Casimir inequalities for a spin-½ Heisenberg strip with three sites, one square and two pentagons per cell

Each cell n ∈ ℤ has spins aₙ, bₙ and cₙ of length ½ (ħ = 1), and

H = Σₙ [aₙ·bₙ + bₙ·cₙ + aₙ·bₙ₊₁ + bₙ·cₙ₊₁ + cₙ·aₙ₊₁].

Bound the ground-state energy per cell, e, in exact rationals by adding angular momenta.

Bounds and percentage ranges are rounded outwards (lower ends down, upper ends up), but a fraction's decimal after ≈ is rounded to the nearest. The gap and percentages come from the printed bounds.

Averaged over n, let x = ⟨aₙ·bₙ + bₙ·cₙ⟩/2, y = ⟨aₙ·bₙ₊₁ + bₙ·cₙ₊₁⟩/2 and z = ⟨cₙ·aₙ₊₁⟩, so that e = 2x + 2y + z. A block here is two groups of spins, with one coupling inside each and one between them. The pairs in a group of total length A add up to [A(A + 1) − Σs(s + 1)]/2, and groups of lengths A ≥ B have a scalar product in [−B(A + 1), AB]. A block's lowest level, averaged over its images under the lattice's symmetries, is a linear inequality on the means, and a linear program combines these.

Single bonds give x ≥ −3/4, y ≥ −3/4 and z ≥ −3/4, so e ≥ −3/2 − 3/2 − 3/4 = −15/4 = −3.75.

Blocks of three spins:
- b₁·(a₁ + c₁) ≥ −½×(1 + 1), so x ≥ −1/2 (the last optimum had −3/4).
- c₁·(b₁ + a₂) ≥ −½×(1 + 1), so x + z ≥ −1 (was −3/2).
- b₂·(a₁ + c₃) ≥ −½×(1 + 1), so y ≥ −1/2 (was −3/4).
Then e = x + (x + z) + 2y ≥ −1/2 − 1 − 1 = −5/2 = −2.5. An optimal point is x = −1/2, y = −1/2, z = −1/2.

Blocks of four spins:
- b₁·(a₁ + c₁ + c₂) ≥ −½×(3/2 + 1), so 2x + y ≥ −5/4 (was −3/2).
- b₂·(a₁ + a₂ + c₃) ≥ −½×(3/2 + 1), so x + 2y ≥ −5/4 (was −3/2).
- c₂·(b₁ + b₂ + a₃) ≥ −½×(3/2 + 1), so x + y + z ≥ −5/4 (was −3/2).
Then e = (1/3)(2x + y) + (1/3)(x + 2y) + (x + y + z) ≥ −5/12 − 5/12 − 5/4 = −25/12 ≈ −2.0833. An optimal point is x = −5/12, y = −5/12, z = −5/12.

Blocks of five spins:
- b₂·(a₁ + a₂ + c₂ + c₃) ≥ −½×(2 + 1), so x + y ≥ −3/4 (was −5/6).
Then e = (x + y) + (x + y + z) ≥ −3/4 − 5/4 = −2. An optimal point is x = −1/4, y = −1/2, z = −1/2. Such blocks of six gain nothing in x, y and z alone.

Bring in the uncoupled p = ⟨bₙ·aₙ₊₁ + cₙ·bₙ₊₁⟩/2, q = ⟨bₙ·bₙ₊₁⟩ and r = ⟨bₙ·aₙ₊₂ + cₙ·bₙ₊₂⟩/2, which must cancel in the end:
- With b₁ + b₂ + a₃ of length ½ or 3/2, 3 c₂·(b₁ + b₂ + a₃) + b₁·b₂ + b₁·a₃ + b₂·a₃ is at least −9/4 − 3/4 = −3 or −15/4 + 3/4 = −3, so 3x + 3y + 3z + p + q + r ≥ −3.
- With b₁ + c₁ of length 0 or 1, −2 b₂·(b₁ + c₁) + b₁·c₁ is at least 0 − 3/4 = −3/4 or −1 + 1/4 = −3/4, so x − 2p − 2q ≥ −3/4.
- b₁·a₃ ≤ ½×½, so r ≤ 1/4.
Then e = (2/3)(x + y) + (1/6)(x + 2y) + (1/3)(3x + 3y + 3z + p + q + r) + (1/6)(x − 2p − 2q) − (1/3)r ≥ −1/2 − 5/24 − 1 − 1/8 − 1/12 = −23/12 ≈ −1.9167. An optimal point is x = −1/4, y = −1/2, z = −5/12, p = 1/6, q = 1/12, r = 1/4.

All two-group blocks of up to six among nine consecutive spins (ordered a₁, b₁, c₁, a₂, …), with 16 unknowns, give e ≥ −1.8456 from 15 inequalities, a separate certificate that is not printed. The uncoupled p, q and r were picked with hindsight, by trying subsets of the means in this program's certificate.

From above, take products of blocks in which two groups at full length are coupled to their least total spin. The projection theorem gives the moments, and a bond between blocks has their product. Periods of 1, 2 and 3 cells were searched.
- Single spins, repeated every cell: point a₁, c₁ up and b₁ down. Then x = −1/4, y = −1/4 and z = 1/4, so e ≤ −3/4 = −0.75.
- Pairs, repeated every two cells: couple a₁ with b₁ to a singlet, so that ⟨a₁·b₁⟩ = −3/4; likewise c₁ with a₂; likewise b₂ with c₂. Then x = (−2×3/4 + 2×0)/4 = −3/8, y = 0 and z = (−3/4 + 0)/2 = −3/8, so e ≤ −9/8 = −1.125.
- Up to five spins, repeated every two cells: couple a₁ + c₂ (spin 1) with b₁ + b₂ (spin 1) to a singlet, so that, for example, ⟨a₁·b₁⟩ = −1/2; couple c₁ with a₂ to a singlet, so that ⟨c₁·a₂⟩ = −3/4. Then x = (−2×1/2 + 2×0)/4 = −1/4, y = (−2×1/2 + 2×0)/4 = −1/4 and z = (−3/4 + 0)/2 = −3/8, so e ≤ −11/8 = −1.375.

Numerically, locally translation-invariant density matrices on 11 spins certify e ≥ −1.674 (0.9 s for the best cluster tried), and a matrix-product state of bond dimension 32 certifies e ≤ −1.602 (1 s). The gap between the rational bounds −1.8456 (from all two-group blocks) and −11/8 is 0.471, about 29% of |e| ≈ 1.602. By the numerical bounds, the rational lower bound's own error is 36 to 52% of that gap.

The matrix-product state has x = −0.246, y = −0.356, z = −0.399, p = 0.071, q = 0.104 and r = 0.158 (uncertified). Its excess over −23/12 is the sum of each inequality's slack times its multiplier:

inequality | slack | multiplier | product
x + y ≥ −3/4 | 0.148 | 2/3 | 0.099
x + 2y ≥ −5/4 | 0.292 | 1/6 | 0.049
3x + 3y + 3z + p + q + r ≥ −3 | 0.330 | 1/3 | 0.110
x − 2p − 2q ≥ −3/4 | 0.154 | 1/6 | 0.026
r ≤ 1/4 | 0.092 | 1/3 | 0.031

These products, from the rounded means, add up to 0.315.

With coupling J on the z bonds, e = 2x + 2y + Jz. Leaving out the uncoupled pairs, the inequalities above give:

J | optimal x, y, z | e ≥
0 to 2 | −1/4, −1/2, −1/2 | −3/2 − (1/2)J
2 to 4 | −1/4, −1/4, −3/4 | −1 − (3/4)J